Saturation field of competing exchange on the bilayer triangular lattice, J = (1, −2)

Spins 1/2 sit on the infinite bilayer triangular lattice. Its 2D cell has two sites (A1, A2), and A1(1,0) is A1 shifted by (1,0) cells. Each cell's seven bonds form two symmetry classes:
class 1, J₁ = 1: A1–A1(1,0), A1–A1(0,1), A1–A1(1,−1), A2–A2(1,0), A2–A2(0,1), A2–A2(1,−1) (in a layer, making separate nets)
class 2, J₂ = −2: A1–A2 (rungs, making dimers)
H = Σ J Sᵢ·Sⱼ − h Σ Sᶻᵢ counts each bond once, with ħ = 1. Bound h*, the least h at which the fully polarized state is a ground state.

Bounds are rounded outwards (lower ones down, upper ones up), and a tiny safety margin can shift even round values. Gaps come from the printed bounds.

Let p₁, p₂ average the singlet projector Π = 1/4 − S·S by class, and n average ν = 1/2 − Sᶻ. A cell's energy exceeds the polarized state's by −6p₁ + 2p₂ + 2hn. Since 0 ≤ Πᵢⱼ ≤ νᵢ + νⱼ, and the antiferromagnetic couplings sum to 6 at A1, h* ≤ 6.

Give a magnon, or one flipped spin, the amplitudes u = 1, 1 on A1, A2, changing sign with each step along the second axis. A bond's Π is then (Δu)²/2, and by class Σ(Δu)² is 4 × 2² = 16 and 0. So h* ≥ 16/(2 × 2) = 4.

This optimized state lies below the polarized one for h under its entry, by interval arithmetic.
state | h* ≥
one magnon, with Bloch phases (120°, −120°) per cell | 4.500
A search for compact bound states of two, three or four magnons found none that beats one magnon.

Spread the coefficients of −6p₁ + 2p₂ + 2hn over a cluster to make an operator W, perhaps with added terms whose weights cancel over equivalent places. If W ≥ 0, then summing its symmetry copies shows that no state lies below the polarized one, so h* ≤ h. Here is one of 6 clusters tried with tuned weights, the best trade-off of bound and simplicity in its size range:
I, a class-1 triangle with one of its twelve neighbours: A1, A1(1,0), A1(0,1), A2(1,0)
The table has the best h at which a search by Newton's method certified each, to 0.001, with the number of free weights in brackets.
cluster | sites | equal weights | tuned weights | added pair terms | added three-site terms | gap relative to 4.500 | seconds
I | 4 | 6.001 | 4.501 (3) | 4.501 (5) | 4.501 (6) | 0.022% | 0.1

At h = 4.51, number the sites of I from 1 to 4 and share out these weights evenly:
Π, class 1, total −6: −4 over 1–2, 2–3; −2 over 1–3
Π, class 2, total 2: 2 over 2–4
ν, total 9.02: 6.02 over 1, 3; 3 over 2; 0 over 4
With 1 to 4 flipped spins, W's lowest levels are 0.0020, 0.23, 3.0, 9.0. Interval Cholesky factorization proves W ≥ 0.0019 outside the polarized state, where it vanishes, so h* ≤ 4.51. The table's 4.501 comes from a separate certificate at that h, with the weights tuned to seven decimals.

The best upper bound is the table's entry for I with tuned weights, whose certificate isn't printed. So 4.500 ≤ h* ≤ 4.501. The two sides are only 0.001 apart.